How a potential on C4 polarizes the rest of [3]dendralene

[3]Dendralene, C₆H₈, is the planar all-trans zigzag CH₂–CH–C(CH₂)–CH–CH₂, numbered 1 to 5 in that order, with C6 on C3. Its chain bonds lie in the yz plane at ±30° to +y, with the even atoms towards +z, and all its angles are 120°. Its bonds, and their symmetric copies, are C1–C2 = 1.35, C2–C3 = 1.50, C3–C6 = 1.36 and C–H = 1.09 Å. Ĥ is the Coulomb Hamiltonian of 6 π electrons (38 more are frozen) in 6 orbitals: π₁² π₂² π₃² of Hartree–Fock (RHF) in cc-pVDZ, and the 3 virtual π combinations closest to the STO-3G space. Its rounded integrals define a finite-basis problem, not the continuum one. Energies are in Eh, with totals counted from E(RHF) = −231.798 Eh. The Fock levels are π₁ −0.464 (33% on C3), π₂ −0.372, π₃ −0.296 (36% on C6), π₄ 0.195 (34% on C6), π₅ 0.284 and π₆ 0.417 (35% on C3). Percentages are uncertified weights of orbitals on atoms and, below, of vectors in excitations i → a of the RHF determinant (only the largest are listed).

ψ is the lowest of 95 ¹A₁ states (in C₂v), with energy E₀. Let O_b be the number of π electrons on atom b, in Löwdin-orthogonalized projections of the valence STO-3G functions. Adding −εO_a to Ĥ, where a is C4, changes ⟨O_b⟩ by εR_b to first order. Bound R_b, first when b is C2. Bounds are rounded outwards. Widths are taken from the printed bounds; other table entries, intermediate steps and diagnostics use unrounded values.

As an exception, the self-response's ratio to the uncoupled one comes from the printed numbers. Its range is rounded outwards.

R_b = 2⟨f|K⁻¹|g⟩, where K = Ĥ − E₀, and f and g are the parts of O_aψ and O_bψ orthogonal to ψ. An untimed diagonalization, then verified, supplies ψ and the gap in K ⪰ Δ for each symmetry in which f has a part:
symmetry | states | lowest state | Δ | f consists of | ‖f‖ | ‖g‖ | ⟨f, g⟩
¹A₁ | 94 | 29% π₃² → π₄² | 0.332 | 45% π₂ → π₅ and 27% π₁ → π₆ | 0.4055 | 0.4055 | 0.1644
¹B₂ | 80 | 21% π₂ → π₄ | 0.315 | 34% π₁ → π₅ and 34% π₂ → π₆ | 0.4098 | 0.4098 | −0.1679

For any x and y, with residuals r = f − Kx and s = g − Ky, J = ⟨f, y⟩ + ⟨x, s⟩ is off by ⟨r|K⁻¹|s⟩. As ‖2K⁻¹ − 1/Δ‖ ≤ 1/Δ, R_b lies in 2J + (⟨r, s⟩ ± ‖r‖‖s‖)/Δ, summed over symmetries (Barnsley–Robinson). With x = y = 0 this is (0.1644 ± 0.4055×0.4055)/0.332 + (−0.1679 ± 0.4098×0.4098)/0.315 ≈ [−1.07, 1.00]. Taking x = f/ω, with f's mean excitation energy ω = 0.544 and 0.533, and y likewise, gives −0.0264 + (0.004089 ± 0.06394×0.06394)/0.332 + (−0.003548 ± 0.05957×0.05957)/0.315 ≈ [−0.049, −0.001]. Later rows make J stationary in larger spaces: the span of O_cψ over all atoms c, or excitations of the determinant. Widths are relative to the uncertified R_b = −0.0256.
x and y | dimension | ms | 2J | centre shift | ± | R_b | relative width | R_a
x = y = 0 | 0 | 2 | 0 | −0.038 | 1.028 | [−1.07, 1.00] | 8090% | [0.00, 2.06]
x ∝ f, y ∝ g | 2 | 2 | −0.0264 | 0.0011 | 0.0236 | [−0.049, −0.001] | 188% | [1.234, 1.282]
span of all O_cψ | 5 | 3 | −0.0261 | 0.0002 | 0.0051 | [−0.032, −0.020] | 47% | [1.259, 1.271]
singles | 9 | 2 | −0.028 | −0.002 | 0.368 | [−0.40, 0.34] | 2890% | [1.05, 1.80]
up to doubles | 54 | 2 | −0.03 | 0.0004 | 0.353 | [−0.39, 0.33] | 2810% | [1.06, 1.78]
up to triples | 119 | 2 | −0.0265 | 0.0024 | 0.0192 | [−0.044, −0.004] | 156% | [1.257, 1.297]
up to quadruples | 164 | 2 | −0.0263 | 0.0017 | 0.0159 | [−0.041, −0.008] | 129% | [1.258, 1.291]
up to quintuples | 173 | 2 | −0.0256459 | 0.0000096 | 0.0000096 | [−0.025646, −0.025626] | 0.078% | [1.264110, 1.264131]

The 5 vectors made from the correlated ψ give an interval 60 times narrower than the 54 excitations of the determinant.

For all atoms, beside the uncertified sum over uncoupled RHF orbitals:
b | bonds from C4 | ⟨f, g⟩ | uncoupled | x ∝ f, y ∝ g | span of all O_cψ | up to quintuples | first of all the trial spaces to fix the sign
C4 | 0 | 0.3323 | 1.437 | [1.234, 1.282] | [1.259, 1.271] | [1.264110, 1.264131] | x ∝ f, y ∝ g
C3 | 1 | −0.0449 | −0.054 | [−0.169, −0.126] | [−0.1582, −0.1486] | [−0.153414, −0.153375] | x ∝ f, y ∝ g
C5 | 1 | −0.2940 | −1.408 | [−1.214, −1.160] | [−1.201, −1.189] | [−1.193762, −1.193743] | x ∝ f, y ∝ g
C2 | 2 | −0.0035 | 0.002 | [−0.049, −0.001] | [−0.032, −0.020] | [−0.025646, −0.025626] | x ∝ f, y ∝ g
C6 | 2 | 0.0071 | 0.027 | [0.048, 0.103] | [0.076, 0.091] | [0.083037, 0.083079] | x ∝ f, y ∝ g
C1 | 3 | 0.0031 | −0.002 | [0.000, 0.054] | [0.019, 0.032] | [0.025596, 0.025615] | span of all O_cψ

Alternation of the sign with the number of bonds provably fails at C2 and C1. The uncoupled estimate has the wrong sign at C2 and C1. By the best bounds on R_a, the self-response is 0.87 to 0.88 times the uncoupled one.